Lower bounds from smaller clusters, for charges (−2, −2, +3, +3) of masses (3, 2, 1, 1) in a plane

Four point charges move in a continuous plane, with H = Σ pᵢ²/2mᵢ + Σᵢ<ⱼ qᵢqⱼ/rᵢⱼ and ħ = 1. Particles 1 to 4 have charges −2, −2, +3, +3 and masses 3, 2, 1, 1. E is the bottom of the spectrum, at zero total momentum, with identical particles symmetric in space. Labels such as 13 name groups of particles. Bound E by splitting H.

Bounds are rounded outwards (lower ones down, upper ones up), with each ν in the sums over pairs rounded down. Gaps, and percentages of them, come from the printed numbers.

If H is split into pieces, E is at least the sum of their ground energies. An attraction −g/r with kinetic energy νk²/2, where the momentum k is conjugate to the separation, has the ground energy −2g²/ν. An isolated pair has ν = 1/mᵢ + 1/mⱼ:
attracting pairs | g | ν | energy alone
13, 14 | 6 | 4/3 | −54
23, 24 | 6 | 1.5 | −48

Drop the repulsions (12, 34) and divide each particle's kinetic energy equally among its attractions. Rounded down, the pairs get ν₁₃ = ν₁₄ = 2/3; ν₂₃ = ν₂₄ = 0.75, so E ≥ −2[2 × 36/(2/3) + 2 × 36/0.75] = −408.00. Better, particle 1 gives 0.5 to 13 and 0.5 to 14; 2 gives 0.5 to 23 and 0.5 to 24; 3 gives 0.54 to 13 and 0.46 to 23; 4 gives 0.54 to 14 and 0.46 to 24. Then ν₁₃ = ν₁₄ = 0.7066; ν₂₃ = ν₂₄ = 0.71, and E ≥ −2[2 × 36/0.7066 + 2 × 36/0.71] ≥ −406.61.

At zero total momentum p₁ can be eliminated, and any combination Σcₙpₙ with cⱼ − cᵢ = 1 (and c₁ = 0) is conjugate to the separation of i and j. A semidefinite program picks
k₁₃ = 0.422p₂ + p₃ + 0.253p₄, ν₁₃ = 0.973
k₁₄ = 0.422p₂ + 0.253p₃ + p₄, ν₁₄ = 0.973
k₂₃ = −0.485p₂ + 0.515p₃ − 0.151p₄, ν₂₃ = 1.03
k₂₄ = −0.485p₂ − 0.151p₃ + 0.515p₄, ν₂₄ = 1.03
To three decimals, Σνk² is 0.831p₂² + 1.332p₃² + 1.332p₄² + 0.665p₂·p₃ + 0.665p₂·p₄ + 0.664p₃·p₄, and twice the kinetic energy is 0.833p₂² + 1.333p₃² + 1.333p₄² + 0.667p₂·p₃ + 0.667p₂·p₄ + 0.667p₃·p₄. Unrounded, the latter minus the former is positive semidefinite. So E ≥ −2[2 × 36/0.973 + 2 × 36/1.03] ≥ −287.81.

A triple can also keep part of a repulsion. Each takes a positive part of the kinetic form, which fixes its three ν (rounded here, with their shares of the isolated values; the rest of each is spent in triples that lack that pair). Its energy is at least inf (hφ)/φ for its Hamiltonian h and any φ > 0 (Barta). Here log φ is a polynomial of 255 terms in compactified distances, and Bernstein expansions verify the infimum. With optimized shares:
134: potential −3.78/r₁₃ − 3.78/r₁₄ + 4.68/r₃₄, with ν₁₃ = 0.6760 (51%), ν₁₄ = 0.6760 (51%), ν₃₄ = 0.4028 (20%). Its pair 13 alone would have −42.27, and the triple is above −43.483.
234: potential −3.54/r₂₃ − 3.54/r₂₄ + 4.32/r₃₄, with ν₂₃ = 0.7108 (47%), ν₂₄ = 0.7108 (47%), ν₃₄ = 0.2467 (12%). Its pair 23 alone would have −35.26, and the triple is above −37.235.
123 (and likewise 124): potential −2.22/r₁₃ − 2.46/r₂₃ + 2/r₁₂, with ν₁₃ = 0.5506 (41%), ν₂₃ = 0.6324 (42%), ν₁₂ = 0.0541 (6.5%). Its pair 23 alone would have −19.14, and the triple is above −26.041, by a smaller φ of 107 terms.
So E ≥ −43.483 − 37.235 − 2 × 26.041 ≥ −132.80.

From above, 200 correlated Gaussians give E ≤ −108.15, in ball arithmetic. Relative to that energy:
pieces | E ≥ | gap | seconds
pairs, equal shares | −408.00 | 277% | –
pairs, tuned shares | −406.61 | 276% | –
pairs, mixed momenta | −287.81 | 166% | 0.02
triples | −132.80 | 23% | 180
Thus −132.80 ≤ E ≤ −108.15, from the row for triples. Triples close 86% of the gap that pairs leave.

The rest is uncertified. The triples' own trial energies add up to −130.67, so up to about 8.6% of their gap comes from bounding them, and the rest from the splitting. With the repulsions dropped, the best triples would give about −273. In the Gaussian state the repulsion is 32.9 (12) and 57.3 (34), or 50% of the pairs' gap of 179.66. Each triple's mean in that state exceeds its bound. The last column is the loss, relative to |E|, of the best splitting without that triple and its copies.
triple | mean | excess, over all copies | loss without it
134 | −36.435 | 7.048 | 23%
234 | −30.279 | 6.956 | 22%
123 (×2) | −20.719 | 10.644 | 37%

The relaxations' optimal ⟨1/r⟩, beside the Gaussian state's:
pairs | coupling | pairs' optimum | triples' optimum | Gaussians
12 | +4 | dropped | 7.0 | 8.22
13, 14 | −6 | 24.7 | 14 | 13.3
23, 24 | −6 | 23.3 | 13 | 12.3
34 | +9 | dropped | 5.0 | 6.37